Certifying the spin gap of 2,6-naphthoquinodimethane in the Pariser–Parr–Pople model

The molecule is C₁₂H₁₀, with the SMILES C=C1C=CC2=CC(=C)C=CC2=C1. Its 12 carbons, numbered in that order, have one π orbital each, and the 13 bonds are 1–2–…–8, 9–10–11–12, 2–12, 5–11 and 7–9. The Hamiltonian is H = −Σ tᵢⱼhᵢⱼ + U Σ nᵢ↑nᵢ↓ + Σ Vᵢⱼ(nᵢ − 1)(nⱼ − 1), where hᵢⱼ = Σσ (c†ᵢσ cⱼσ + h.c.) hops along a bond. The hopping tᵢⱼ is 2.6 eV on 1–2, 3–4, 5–6, 7–8, 9–10 and 11–12, and 2.2 eV on the other bonds, with U = 11.26 eV. The geometry is idealized as flat, with bonds of 1.4 Å, regular rings and radial bonds from the rings. The last sum has each pair of atoms once. At r Å apart, Vᵢⱼ is Ohno's form U/√(1 + (Ur/14.4)²) rounded to 0.01 eV, which at the shortest distances gives 7.59 eV at 1.40 Å, 5.25 eV at 2.425 Å and 4.68 eV at 2.80 Å.

For 12 π electrons in this finite lattice model, E(S) is the lowest energy with total spin S. Which spin lies lowest, and by how much?

Bounds are rounded outwards (lower ones down, upper ones up). Gaps and percentages come from the rounded numbers.

The Hückel levels are ±5.556, ±4.380, ±3.298, ±3.072, ±1.908 and ±0.657 eV, so 12 free electrons close a shell below a gap of 1.314 eV. Atom by atom, the frontier orbitals are (0.50, 0.13, −0.21, −0.16, 0.20, 0.35, −0.13, −0.50, 0.21, 0.16, −0.20, −0.35) at −0.657 eV and (0.50, −0.13, −0.21, 0.16, 0.20, −0.35, −0.13, 0.50, −0.21, 0.16, 0.20, −0.35) at 0.657 eV. Atoms 1, 3, 5, 7, 10 and 12 form one sublattice, against six in the other, so Ovchinnikov's rule suggests S = 0. The table has the first four of the seven possible spins.

S | multiplets | free electrons | E(S) ≤ (Lanczos vector)
0 | 226,512 | −37.74 | −27.227
1 | 382,239 | −36.43 | −26.289
2 | 196,625 | −32.61 | −23.256
3 | 44,044 | −26.47 | −18.622

The trial states suggest Δ = E(1) − E(0) ≈ 0.938 eV, but a positive lower bound on Δ needs a lower bound on E(1) above −27.227 eV. We minimize ⟨H⟩ over moments for which ⟨A†B⟩ is a positive semidefinite matrix, and verify the dual solution in interval arithmetic. The sector enters as ⟨A†Z⟩ = 0 for Z = Σnᵢ − 12 and the total Sᶻ − S and S⁺, which annihilate a multiplet's top state. Moments are averaged over particle–hole conjugation and the symmetry (1↔8, 2↔7, 3↔9, 4↔10, 5↔11, 6↔12). Rung 0 draws A and B from 1, cᵢσ, nᵢ, nᵢ↑nᵢ↓, cᵢ↑cᵢ↓ and the spins Sᵢ, and each later rung adds a family, all together with adjoints, spin-rotated images and i ↔ j.

rung | added | moments | seconds | E(0) ≥ | E(1) ≥ | Δ ≥ | Δ ≤
0 | – | 171 and 294 | 0.2 | −37.742 | −36.429 | −9.202 | 11.453
1 | nᵢ↓cᵢ↑ on the 12 atoms | 222 and 396 | 0.2 | −32.052 | −31.155 | −3.928 | 5.763
2 | c†ᵢσ cⱼσ′ and cᵢσ cⱼσ′ on the 13 bonds | 512 and 1054 | 1.8 | −29.205 | −28.135 | −0.908 | 2.916
3 | Sᶻᵢcⱼ↑ + S⁻ᵢcⱼ↓ on the 13 bonds | 708 and 1440 | 3.2 | −28.562 | −27.696 | −0.469 | 2.273
4 | nᵢcⱼ↑ on the 13 bonds | 1024 and 2075 | 10 | −28.163 | −27.277 | −0.050 | 1.874
5 | c†ⱼ↓cᵢ↑cᵢ↓ on the 13 bonds | 1460 and 2950 | 22 | −28.034 | −27.129 | 0.098 | 1.745

Rung 5 is the first to prove Δ > 0, and the last bracket is 176% as wide as the expected gap. For the other spins, rung 2 without the condition on S⁺ gives E(S) ≥ −25.171 eV for all S ≥ 2. So the ground state is a singlet, as the sublattice count suggested, and these bounds put every other spin at least 0.098 eV higher. The differences of each rung's two lower bounds, 0.897, 1.070, 0.866, 0.886 and 0.905 eV from rung 1 on, are only estimates. At rung 4, a rotation-invariant mixture with only ⟨S²⟩ ≥ 2 has 1024 moments and gives E(1) ≥ −28.157 eV, a loss of 0.880 eV. Keeping Sᶻ = 1 but dropping the condition on S⁺ gives −27.278 eV, a loss of 0.001 eV.

Some uncertified moments at rung 5, beside the symmetry-averaged trial states', are:

moment | S = 0, optimum | S = 0, trial | S = 1, optimum | S = 1, trial
⟨Sᶻ₁⟩ | 0.000 | 0.000 | 0.285 | 0.313
⟨Sᶻ₂⟩ | 0.000 | 0.000 | −0.019 | −0.037
⟨Sᶻ₃⟩ | 0.000 | 0.000 | 0.052 | 0.047
⟨Sᶻ₄⟩ | 0.000 | 0.000 | 0.022 | 0.002
⟨Sᶻ₅⟩ | 0.000 | 0.000 | 0.029 | 0.027
⟨Sᶻ₆⟩ | 0.000 | 0.000 | 0.132 | 0.148
⟨h₁₂⟩ | 1.443 | 1.546 | 1.185 | 1.180
⟨h₂₃⟩ | 0.806 | 0.711 | 0.920 | 0.875
⟨h₂,₁₂⟩ | 0.875 | 0.777 | 1.042 | 1.080
⟨h₃₄⟩ | 1.585 | 1.653 | 1.456 | 1.522
⟨h₄₅⟩ | 0.827 | 0.733 | 0.953 | 0.910
⟨h₅₆⟩ | 1.399 | 1.477 | 1.157 | 1.107
⟨h₅,₁₁⟩ | 0.814 | 0.758 | 0.953 | 1.028
electrons per orbital at −1.908 | 1.908 | 1.915 | 1.839 | 1.894
electrons per orbital at −0.657 | 1.635 | 1.717 | 1.089 | 1.039
electrons per orbital at 0.657 | 0.365 | 0.283 | 0.910 | 0.961
electrons per orbital at 1.908 | 0.092 | 0.085 | 0.161 | 0.106